Is there a gap in a qutrit chain with the moves 01 ↔ 10 and 02 ↔ 20?

Each site of an infinite chain has the states |0⟩, |1⟩, |2⟩, and H = Σhᵢ, where hᵢ acts on 2 consecutive sites as P₁ + P₂ + P₃, with orthogonal projectors on
P₁: 3|01⟩ + 2|10⟩
P₂: |02⟩ − |20⟩
P₃: the span of |00⟩, |12⟩, |22⟩
Bound Δ, the infimum of the positive spectrum over all finite defects and domain walls between zero-energy states.

All bounds are rounded outwards (lower ones down, upper ones up). The percentage width comes from the printed bounds, as does the percentage after “at least”, which is rounded down.

The moves conserve the counts N(1) and N(2). Up to period 3, the repeating pattern on which no term acts is 1.

Upper bounds. H maps a finite defect in such patterns only to other shapes and positions of it, and any positive level among these is at least Δ (z is the Bloch phase per step, tried at ±1). A search of hundreds of defects for low levels gave this example:
- …111 0 111… only hops, in steps of 1. On it 13H = 13 + 6z + 6z⁻¹. At z = −1 this is 1/13.

On 3 sites, h₁+h₂ splits the strings on which it acts into connected classes:
000 (and 2 more with this spectrum): 2
001 010 100: [[22,6,0], [6,13,6], [0,6,17]]/13, eigenvalues 7/13, 19/13, 2
002 020 200 (and 1 more with this spectrum): [[3,−1,0], [−1,2,−1], [0,−1,3]]/2, eigenvalues 1/2, 3/2, 2
011 101 110: [[9,6,0], [6,13,6], [0,6,4]]/13, eigenvalues 0, 7/13, 19/13
012 102 120: [[44,12,0], [12,21,−13], [0,−13,39]]/26, characteristic polynomial (x − 2)(26x² − 52x + 17), eigenvalues (26 − 3√26)/26, (26 + 3√26)/26, 2
021 201 210: [[13,−13,0], [−13,31,12], [0,12,8]]/26, characteristic polynomial x(26x² − 52x + 17), eigenvalues 0, (26 − 3√26)/26, (26 + 3√26)/26
112 (and 3 more with this spectrum): 1

A short certificate, checked exactly, is M = 0.5{h₁,h₂} + 0.5{h₂,h₃} + {h₁,h₃} + ΣᵢΣ_P aᵢ(P) Pᵢ ≥ 0, where h = ΣP:
projector | a₁, a₂, a₃ | 1 − Σa
P₁ | 0.25, 0.45, 0.23 | 0.07
P₂ | 0.5, 0.3, 0.13 | 0.07
P₃ | 0.2, 0.4, 0.33 | 0.07
The anticommutators have total weight 1 at each distance up to 2, as in H², and farther terms commute and have products ≥ 0. So the translates of M add up to at most H² − 0.07H, and Δ ≥ 0.07.

Lower bounds. Let εₘ be the least nonzero level of m consecutive terms with open ends. Terms more than 1 apart commute, so their products are ≥ 0, and ‖h‖ ≤ 1. Squaring the block and adding its translates, as Knabe did, then gives Δ ≥ (mεₘ − 1)/(m − 1), which no length below makes positive. Gosset and Mozgunov's weights j(m + 1 − j) on the terms give (ε₇ − 1/12) at m = 7. More flexibly, a semidefinite program makes Σᵢⱼhᵢhⱼ/(m − |i − j|) − γΣhᵢ/m + Y⊗1 − 1⊗Y ≥ 0 on the block, where Y acts on the excited states of m − 1 terms, within each class of strings that they connect. Over all translates Y cancels and only distant products are missing, so H² ≥ γH and Δ ≥ γ.
m | largest matrix | εₘ ≥ | in the class of | Gosset–Mozgunov | unknowns in Y | γ | seconds
2 | 3 | 0.4116 | 012 | none | 5 | fails (≈ −0.10) | 0.03
3 | 6 | 0.2522 | 0211 | none | 37 | 0.0769230 | 0.1
4 | 10 | 0.1872 | 02111 | none | – | not run | 0.04
5 | 20 | 0.1539 | 021111 | 0.0120 | – | not run | 0.1
6 | 35 | 0.1343 | 0211111 | 0.0281 | – | not run | 0.3
7 | 70 | 0.1217 | 02111111 | 0.0383 | – | not run | 0.7

What mattered at m = 3. Each version of that inequality is limited by a worst block state (uncertified), whose products at distance 0, 1, … add up to about the best γ, in units of its energy. With Y = 0 it has 31, 50, 19% of its energy on successive terms, whereas Y forces equal shares.
version | % of its energy in the leading parts of h | products by distance | γ
Y = 0 | P₁: 69, P₂: 31 | 1.000, −1.122, ≈0 | none
no products beyond distance 1 | P₃: 67, P₂: 33 | 1.000, −1.000 | none
full | P₁: 100 | 1.0000, −0.9231, ≈0 | 0.0769230

So 0.0769230 ≤ Δ ≤ 1/13, a width of under 0.001% of the upper bound. The level ε₇ exceeds Δ by at least 58%.